BeB⁸⁺ at a bond length of 0.8: from a local energy fitted at a few configurations to a proof

An electron moves around two fixed nuclei on the z axis: A, of charge 5, at z = −0.4, and B, of charge 4, at z = 0.4. The boron nucleus is A, not B. The electron's distances are a from A and b from B. E is the ground-state energy. In atomic units, without the constant Coulomb energy between A and B,
  H = −∇²/2 + V, with V = −5/a − 4/b.
A large variational calculation gives E ≈ −17.8186 (computed), and the continuum starts at 0. The task is to prove a lower bound without a basis set.

Use the prolate spheroidal coordinates λ = 5(a + b)/4 and μ = 5(a − b)/4, and let p = λ² − μ², so that λ ≥ 1, −1 ≤ μ ≤ 1 and V = 5μ/(2p) − 45λ/(2p). The lowest state is unique and has no nodes, so it is a function of λ and μ. With Δ = ∇²,
  |∇λ|² = 25(λ² − 1)/(4p), |∇μ|² = 25(1 − μ²)/(4p), ∇λ·∇μ = 0, Δλ = 25λ/(2p), Δμ = −25μ/(2p).

The local energy of φ = exp(−S) is
  W = Hφ/φ = V + ΔS/2 − |∇S|²/2.
For any state ψ of this form, integration by parts gives ⟨ψ|H − W|ψ⟩ = ∫|∇ψ − ψ∇φ/φ|²/2 ≥ 0, so E ≥ inf W (Barta's inequality). Here S must be finite inside the region. It may have cusps, but no kink across a surface, which would add a delta function to W. It is easy to choose the coefficients that maximize the lowest W on a sample of configurations, but that proves nothing, since the optimum tends to push W down wherever it is not sampled. So minimize W numerically to find a counterexample, a simple configuration where W is lower, add it to the sample, and optimize again. The coefficients are rounded one at a time, optimizing the rest again. Rounding can lower W a little. The final bound is a round number just below inf W, and its gap to E comes from the printed numbers. Where W can diverge, the constraint is that its leading coefficient is not negative. Limits are for ε → 0⁺.

Take S = αλ + βμ + γ ln(3 − μ) + δμ⁴, for which
  W = −25α²(λ² − 1)/(8p) + 5(5α − 18)λ/(4p) + 5(2 − 5β)μ/(4p) + 75δμ²(1 − μ²)/(2p) − 25δμ⁴/p + 25γμ/(4p(3 − μ)) − 25γ(1 − μ²)/(8p(3 − μ)²) − 25(1 − μ²)(β + 4δμ³ − γ/(3 − μ))²/(8p).
The last two terms of S were picked by scanning about 30 simple ones, with constants sized from the variational wave function. That scan already optimized S over all configurations, and proved E ≥ −18.32 with
  S = 2.17λ + 5.98μ + 15.5 ln(3 − μ) + 0.06μ⁴.
Here the coefficients are found again from a sample, and the known optimum's gap to E sets how finely to round, and when to stop.

Begin with a sample of typical configurations, drawn at random from the variational wave function and moved to the nearest points of a coarse grid:
  λ = 1.1, μ = −1 (on the axis, 0.040 from A): W = −25α²/8 + 1375α/42 + 625β/21 − 625γ/84 − 2500δ/21 − 2725/21
  λ = 1.25, μ = −0.5 (0.30 from A): W ≈ −22.38 + 5.952α + 2.381β − 0.826γ + 4.167δ − (1.157α)² − (1.336β − 0.3818γ − 0.6682δ)²
  λ = 2, μ = −1 (on the axis, 0.40 from A): W = −25α²/8 + 25α/6 + 25β/12 − 25γ/48 − 25δ/3 − 95/6
  λ = 1.1, μ = 0 (in the midplane): W ≈ −20.455 + 5.6818α − 0.28696γ − (0.73645α)² − (1.6071β − 0.53569γ)²
  λ = 1.5, μ = −0.5 (0.40 from A): W ≈ −17.5 + 4.6875α + 1.5625β − 0.54209γ + 2.7344δ − (1.3975α)² − (1.0825β − 0.30929γ − 0.54127δ)²

Round 1. The best coefficients for the sample are about δ = −1.6, γ = −85, β = −25.244 and α = 1.643, and the lowest W in it is then −12.84. That is above the computed E, so W must be lower somewhere else.
A counterexample is λ = 1, μ = 1 − ε (at B), where
  εW → 25α/8 − 25β/8 + 25γ/16 − 25δ/2 − 10.
With these coefficients that is −39, so W → −∞. Add it to the sample.

Round 2. The best coefficients for the sample are about δ = −0.32, γ = 2.03, β = 1.18 and α = 2.085, and the lowest W in it is then −17.03. That is above the computed E, so W must be lower somewhere else.
A counterexample is λ = 1, μ = 0.9997 (between A and B, 0.00012 from B), where
  W ≈ −33339.58 + 10418.23α − 10415.1β + 5205.99γ − 41585.46δ − (1.767767β − 0.8837509γ + 7.064706δ)².
With these coefficients that is −35.8. Add it to the sample.

Round 3. The best coefficients for the sample are about δ = −0.32, γ = 2.03, β = 1.18 and α = 2.087, and the lowest W in it is then −17.03. That is above the computed E, so W must be lower somewhere else.
A counterexample is λ = 1, μ = −0.96 (between A and B, 0.016 from A), where
  W ≈ −317.6 + 79.72α + 76.53β − 19.53γ − 236.3δ − (1.768β − 0.4464γ − 6.256δ)².
With these coefficients that is −35.1. Add it to the sample.

Round 4. The best coefficients for the sample are about δ = −0.39, γ = 0.95, β = 0.94 and α = 2.111, and the lowest W in it is then −17.30. That is above the computed E, so W must be lower somewhere else.
A counterexample is λ = 1, μ = 0.98 (between A and B, 0.0080 from B), where
  W ≈ −506.31 + 157.83α − 154.67β + 75.804γ − 546.29δ − (1.7678β − 0.87513γ + 6.6552δ)².
With these coefficients that is −36.6. Add it to the sample.

Round 5. The best coefficients for the sample are about δ = −0.36, γ = 2.3, β = 1.37 and α = 2.115, and the lowest W in it is then −17.35. That is above the computed E, so W must be lower somewhere else.
A counterexample is λ = 1, μ = 0.9 (between A and B, 0.040 from B), where
  W ≈ −106.58 + 32.895α − 29.605β + 13.389γ − 55.954δ − (1.7678β − 0.84179γ + 5.1548δ)².
With these coefficients that is −28.5. Add it to the sample.

Round 6. The best coefficients for the sample are about δ = −0.27, γ = 6.7, β = 2.74 and α = 2.134, and the lowest W in it is then −17.56. That is above the computed E, so W must be lower somewhere else.
A counterexample is λ = 1, μ = −0.9 (between A and B, 0.040 from A), where
  W ≈ −130.26 + 32.895α + 29.605β − 7.7966γ − 55.954δ − (1.7678β − 0.45327γ − 5.1548δ)².
With these coefficients that is −26.31. Add it to the sample.

Round 7. The best coefficients for the sample are about δ = 0.018, γ = 13.2, β = 5.24 and α = 2.17, and the lowest W in it is then −17.94.
A counterexample is λ = 1, μ = 0.8 (between A and B, 0.080 from B), where
  W ≈ −56.944 + 17.361α − 13.889β + 5.6675γ − 4.4444δ − (1.7678β − 0.80353γ + 3.6204δ)².
With these coefficients that is −18.95. Add it to the sample.

Round 8. The best coefficients for the sample are about δ = 0.003, γ = 13, β = 5.106 and α = 2.201, and the lowest W in it is then −17.97.
A counterexample is λ = 1.2, μ = −0.9 (0.12 from A), where
  W ≈ −46.43 + 11.9α + 8.929β − 2.351γ − 16.88δ − (1.477α)² − (0.9708β − 0.2489γ − 2.831δ)².
With these coefficients that is −18.76. Add it to the sample.

Round 9. The best coefficients for the sample are about δ = 0.056, γ = 14.5, β = 5.7 and α = 2.186, and the lowest W in it is then −18.13.
A counterexample is λ = 1.2, μ = 0.8 (0.16 from B), where
  W ≈ −31.25 + 9.375α − 6.25β + 2.55γ − 2δ − (1.311α)² − (1.186β − 0.539γ + 2.429δ)².
With these coefficients that is −18.57. Add it to the sample.

Round 10. The best coefficients for the sample are about δ = 0.059, γ = 15.4, β = 5.934 and α = 2.19, and the lowest W in it is then −18.17.
A counterexample is λ = 1.3, μ = −1 (on the axis, 0.12 from A), where
  W ≈ −46.014 + 11.775α + 9.058β − 2.2645γ − 36.232δ − (1.7678α)².
With these coefficients that is −18.48. Add it to the sample.

Round 11. The best coefficients for the sample are about δ = 0.045, γ = 15.3, β = 5.885 and α = 2.19, and the lowest W in it is then −18.19.
A counterexample is λ = 1.3, μ = −0.7 (0.24 from A), where
  W ≈ −25.833 + 6.7708α + 3.6458β − 1.0824γ + 2.8073δ − (1.3405α)² − (1.1524β − 0.31147γ − 1.5812δ)².
With these coefficients that is −18.39. Add it to the sample.

Round 12. The best coefficients for the sample are about δ = 0.065, γ = 15.6, β = 6.025 and α = 2.154, and the lowest W in it is then −18.26.
A counterexample is λ = 1.2, μ = −1 (on the axis, 0.080 from A), where
  W = −25α²/8 + 375α/22 + 625β/44 − 625γ/176 − 625δ/11 − 1475/22.
With these coefficients that is −18.34. Add it to the sample.

Round 13. The best coefficients for the sample are about δ = 0.066, γ = 15.6, β = 6.031 and α = 2.17, and the lowest W in it is then −18.27.
A counterexample is λ = 1.237, μ = 0.75 (0.19 from B), where
  W ≈ −26.825 + 7.9896α − 4.8441β + 1.8739γ + 1.3624δ − (1.3085α)² − (1.1886β − 0.52828γ + 2.0058δ)².
With these coefficients that is −18.33. Add it to the sample.

Round 14. The best coefficients for the sample are about δ = 0.067, γ = 15.9, β = 6.11 and α = 2.17, and the lowest W in it is then −18.28.
A counterexample is λ = 1.2, μ = −0.6 (0.24 from A), where
  W ≈ −26.39 + 6.944α + 3.472β − 1.107γ + 5δ − (1.128α)² − (1.361β − 0.378γ − 1.176δ)².
With these coefficients that is −18.33. Add it to the sample.

Round 15. The best coefficients for the sample are about δ = 0.069, γ = 15.8, β = 6.095 and α = 2.2, and the lowest W in it is then −18.30.
A counterexample is λ = 1.4, μ = −0.6 (0.32 from A), where
  W ≈ −20.625 + 5.4688α + 2.3438β − 0.74749γ + 3.375δ − (1.3693α)² − (1.118β − 0.31056γ − 0.96598δ)².
With these coefficients that is −18.35. Add it to the sample.

Round 16. The best coefficients for the sample are about δ = 0.064, γ = 15.7, β = 6.05 and α = 2.18, and the lowest W in it is then −18.30.
No configuration is much lower now. With S = 2.18λ + 6.05μ + 15.7 ln(3 − μ) + 0.064μ⁴, the inequality W ≥ −18.34, with its denominators cleared, was verified rigorously for all configurations by Bernstein subdivision. That proves E ≥ −18.34, which leaves a gap of 0.52 to the computed E. This bound is worse than the −18.32 that the scan had already proved. Without rounding, the lowest W in the sample could reach −18.29 (computed). So no coefficients can give more than about that, and the rest of the gap needs more terms.